Quantum free energy of scalar vibrations on the stacked dice lattice with two types of bond at T = 1/8

The infinite stacked dice lattice has sites A, B and C in each cell (r₁,r₂,r₃). With a bare letter meaning cell 0, the bonds of type 1 are the translates of A–A(0,0,1), A–B, A–B(−1,0,0), A–B(0,−1,0), B–C, B–C(−1,0,0), B–C(0,−1,0) and C–C(0,0,1); those of type 2 are the translates of B–B(0,0,1). Each site has one displacement u, with mass 1 on A, C and 4 on B. Bonds have energy ½κ(u − u′)², with κ = 2 on type 1 and 1 on type 2. With ħ and Boltzmann's constant 1, bound W, the excess of the quantum over the classical free energy per mode.

Bounds are rounded outwards (lower ones down, upper ones up), and the gaps between them come from the printed numbers.

W is the mean of g = T ln(sinh y/y), y = 4√x, over the eigenvalues x = ω² of D, the matrix of force constants with each row divided by the mass of its site. As a sum of T ln(1 + x/ν²) over Matsubara frequencies ν, g(x) has derivatives of alternating sign. The absolute entries of D map the site weights (3, 1, 3) to (48, 13, 48), at most 16 times as much, so x ≤ 16.

Each of the two sites A and C has three springs of 2 to mass 4 and two springs of 2 to mass 1, so Dᵢᵢ = 10 and (D²)ᵢᵢ = 10² + 3×1 + 2×4 = 111.
Site B has six springs of 2 to mass 1 and two springs of 1 to mass 4, so Dᵢᵢ = 7/2 and (D²)ᵢᵢ = (7/2)² + 6×1 + 2×1/16 = 147/8.

For k = 0, 1, …, the moments mₖ = ⟨xᵏ⟩ begin 1, 47/6, 641/8, 44275/48, 1443169/128, 36575347/256. The means of (16 − x)xᵏ begin 49/6, 1085/24, 17261/48, 1337693/384, 9606061/256, 441313971/1024.

A Gauss, Radau or Lobatto rule replaces the spectrum by a few weighted nodes with the same moments up to order K, fixing none, one or both ends of x's range as nodes. The others are the roots of a polynomial that is orthogonal under the weight which vanishes at those ends. The rule integrates a Hermite interpolant of g, whose remainder has one sign, so rules with a node at 0 give lower bounds and the others upper bounds.
K = 1: Lobatto gives (49/96) g(0) + (47/96) g(16), so W ≥ 0.767.
   Gauss gives g(47/6), so W ≤ 1.011.
K = 2: Radau gives 0.2342 g(0) + 0.7658 g(1923/188), so W ≥ 0.914.
   Radau gives (686/879) g(155/28) + (193/879) g(16) ≈ 0.632 + 0.344, so W ≤ 0.976.
K = 3: Lobatto gives 0.1552 g(0) + 0.7064 g(7.954) + 0.1384 g(16) ≈ 0 + 0.7210 + 0.2168, so W ≥ 0.937.
   Gauss, from the roots of 10808x² − 169776x + 463921, gives 0.5024 g(3.522) + 0.49759 g(12.186) ≈ 0.3013 + 0.6614, so W ≤ 0.963.
K = 4: Radau, from the roots of x² − 17.8938x + 65.2777, gives 0.0801942 g(0) + 0.511433 g(5.1038) + 0.408373 g(12.790) ≈ 0 + 0.3927 + 0.5590, so W ≥ 0.9517.
   Radau, from the roots of 2743216x² − 37454116x + 86542807, gives 0.41689 g(2.9465) + 0.51477 g(10.707) + 0.068336 g(16) ≈ 0.2213 + 0.6321 + 0.1071, so W ≤ 0.9605.

Gaps are relative to the last row's midpoint, W ≈ 0.958, and some odd K are skipped.
K | W ≥ | W ≤ | gap/W
5 | 0.9550 | 0.9592 | 0.44%
6 | 0.9573 | 0.9590 | 0.18%
7 | 0.95787 | 0.95870 | 0.087%
8 | 0.95816 | 0.95861 | 0.047%
10 | 0.95834 | 0.95849 | 0.016%
12 | 0.958417 | 0.958464 | 0.0049%
14 | 0.958434 | 0.958452 | 0.0019%
16 | 0.9584413 | 0.9584477 | 0.00067%
These rules and 16 exact moments took 0.1 s. The Wigner–Kirkwood series begins 47/18 − 641/45 + 40480/243 − 1649336/675 ≈ −2289, with growing terms. At K = 8, knowing only x ≤ 32 gives W ≤ 0.95866, and having no ceiling W ≤ 0.95870, which multiply the gap by 1.1 and 1.2.

Doubling the mass of every A changes the moments to 1, 37/6, 417/8, 25583/48, 779713/128, …, and K = 16 then gives 0.8215864 ≤ W′ ≤ 0.8215932. The reduced isotopic partition-function ratio r per A has ln r = 3(W − W′)/T, so 3.28435 ≤ ln r ≤ 3.28468, where Bigeleisen and Mayer's first-order formula gives 13.3.